XY network of six spins with a mode that stretches two bonds

With Pauli matrices X, Y, Z, and no cut-off on the quanta, whose energy is the unit,
H = h + a†a + gV(a + a†), g = 0.2,
h = Z₁ + Z₂ + Z₃ + Z₄ + Z₅ + Z₆ + X₁X₂ + Y₁Y₂ + X₁X₄ + Y₁Y₄ + X₂X₃ + Y₂Y₃ + X₂X₅ + Y₂Y₅ + X₂X₆ + Y₂Y₆ + X₃X₄ + Y₃Y₄ + X₃X₆ + Y₃Y₆ + X₄X₅ + Y₄Y₅,
V = X₁X₄ + Y₁Y₄ + X₂X₃ + Y₂Y₃.
Enclose the lowest energy E.

Bounds are rounded outwards (lower ones down, upper ones up). Gaps come from the printed numbers.

h has the lowest level −9.599. With |A|² = A†A, dropping |a + gV|² leaves h − 0.04V² ≥ −9.954, where
V² = 4 − 2(Z₁Z₄ + Z₂Z₃) + 2(X₁X₂X₃X₄ + X₁Y₂Y₃X₄ + Y₁X₂X₃Y₄ + Y₁Y₂Y₃Y₄).
The bound ignores the commutators
C = [h, V] = 2i(X₁Z₂Y₃ − Y₁Z₂X₃ + Z₁X₂Y₄ − Z₁Y₂X₄ − X₁Y₃Z₄ + Y₁X₃Z₄ − X₁Z₄Y₅ + Y₁Z₄X₅ − X₂Z₃Y₄ + Y₂Z₃X₄ − Z₂X₃Y₅ + Z₂Y₃X₅ − X₂Z₃Y₆ + Y₂Z₃X₆ − Z₂X₃Y₆ + Z₂Y₃X₆),
D = [V, C] = −8(X₁X₂ + Y₁Y₂ + X₃X₄ + Y₃Y₄) − 4(X₂X₅ + Y₂Y₅ + X₂X₆ + Y₂Y₆ + X₃X₆ + Y₃Y₆ + X₄X₅ + Y₄Y₅) + 8(X₁X₂Z₃Z₄ + Y₁Y₂Z₃Z₄ + Z₁Z₂X₃X₄ + Z₁Z₂Y₃Y₄),
C†C = 64 − 32(Z₁Z₃ + Z₂Z₄) + 8(X₁X₅ + Y₁Y₅ − Z₁Z₅ + X₁X₆ + Y₁Y₆ + X₂X₃ + Y₂Y₃ − Z₂Z₆ + X₃X₅ + Y₃Y₅ − Z₃Z₅ − Z₃Z₆ + X₄X₆ + Y₄Y₆ + X₅X₆ + Y₅Y₆) + 32(X₁X₂X₃X₄ + X₁Y₂X₃Y₄ + Y₁X₂Y₃X₄ + Y₁Y₂Y₃Y₄ + Z₁Z₂Z₃Z₄) + 8(X₁Z₂X₃Z₄ + Y₁Z₂Y₃Z₄ + X₁X₂X₃X₆ + X₁Y₂X₃Y₆ + Y₁X₂Y₃X₆ + Y₁Y₂Y₃Y₆ + X₁X₂X₄X₅ + X₁Y₂Y₄X₅ − X₁Z₂Z₄X₅ + Y₁X₂X₄Y₅ + Y₁Y₂Y₄Y₅ − Y₁Z₂Z₄Y₅ − X₁Z₂Z₄X₆ − Y₁Z₂Z₄Y₆ − Z₁Z₃X₄X₆ − Z₁Z₃Y₄Y₆ + X₂X₃X₄X₅ + X₂Y₃X₄Y₅ + Y₂X₃Y₄X₅ + Y₂Y₃Y₄Y₅ − Z₂X₃Z₄X₅ − Z₂Y₃Z₄Y₅ + X₂X₃X₄X₆ + X₂Y₃X₄Y₆ + Y₂X₃Y₄X₆ + Y₂Y₃Y₄Y₆ + X₂X₃X₅X₆ + X₂Y₃Y₅X₆ + Y₂X₃X₅Y₆ + Y₂Y₃Y₅Y₆) + 8(X₁X₂Z₃Z₄Y₅Y₆ − X₁Y₂Z₃Z₄Y₅X₆ + X₁Z₂X₃Z₄Y₅Y₆ − X₁Z₂Y₃Z₄Y₅X₆ − Y₁X₂Z₃Z₄X₅Y₆ + Y₁Y₂Z₃Z₄X₅X₆ − Y₁Z₂X₃Z₄X₅Y₆ + Y₁Z₂Y₃Z₄X₅X₆).

Eigenstates have ⟨[H, Va]⟩ = ⟨(C − V)a − gV²⟩ = 0. Adding cg times this and its adjoint turns the square into |a + g(1 − c)V − gcC|², and leaves h − g²[(1 + c²)V² − c(1 − c)D + c²C†C]. Its lowest level, a lower bound on E for any c, is at least −9.912 at c = 0.03, −9.892 at 0.05, −9.870 at 0.1, −9.887 at 0.15 and −9.943 at 0.2 (near the best of eleven values tried, 10 ms in all). For c = 0.1 the operator is
h − 0.0404V² + 0.0036D − 0.0004C†C.

The adiabatic bound works with the coordinate q = (a + a†)/2 instead. The zero-point energy of an oscillator of frequency κ gives a†a ≥ (1 − κ²)q² − (1 − κ)/2, and what is left can be minimized at each q. The lowest level of h + 0.4qV is concave in q, so it lies above its chords, and its slope is at most 1.6 in size. At q = −1, −0.8, …, 1 it is at least −8.762, −8.912, −9.072, −9.24, −9.416, −9.599, −9.789, −9.985, −10.187, −10.394, −10.606. With κ = 0.5 the worst piece is −9.566 − 1.035q + 0.75q² − 0.25, at q ≈ 0.690, so E ≥ −10.174. A finer and wider grid gives −10.172 at κ = 0.5, and a coherent state at q = 0.5 gives E ≤ −9.834.

Ritz gives −9.800 with 1 quantum, −9.8423 with 2 and −9.850023 with 4. From below, E ≥ x if every 64×64 pivot Fₙ = h + n − x − (n + 1)g²VFₙ₊₁⁻¹V is positive, where a completed square shows Fₙ ≥ n/2 for large n. With that and Ritz at 15 quanta, E is in [−9.8501062, −9.8501061] (60 ms). Relative to the shift from h's level (≈ 0.251) the gaps are 41% (square), 7.9% (commutator) and 128% (adiabatic).

uncertified means | h | V² | D | C†C
lowest level at c = 0 | −9.59 | 9.14 | 40.52 | 141.22
at c = 0.1 | −9.58 | 9.17 | 39.47 | 141.50
Ritz state, with ⟨a†a⟩ ≈ 0.25 | −9.57 | 9.17 | 39.03 | 142.61

As g varies, with the lower bounds on the left:
g | square | commutator (c) | adiabatic (κ) | E | coherent state
0.05 | −9.621 | −9.616 (0.1) | −9.721 (0.88) | [−9.614, −9.613] | −9.612
0.1 | −9.686 | −9.664 (0.1) | −9.855 (0.75) | [−9.659, −9.658] | −9.654
0.15 | −9.796 | −9.748 (0.1) | −10.004 (0.65) | [−9.737, −9.736] | −9.727
0.2 | −9.954 | −9.870 (0.1) | −10.172 (0.5) | [−9.851, −9.850] | −9.834
0.3 | −10.428 | −10.251 (0.1) | −10.601 (0.3) | [−10.212, −10.211] | −10.182
0.4 | −11.151 | −10.875 (0.1) | −11.232 (0.15) | [−10.813, −10.812] | −10.771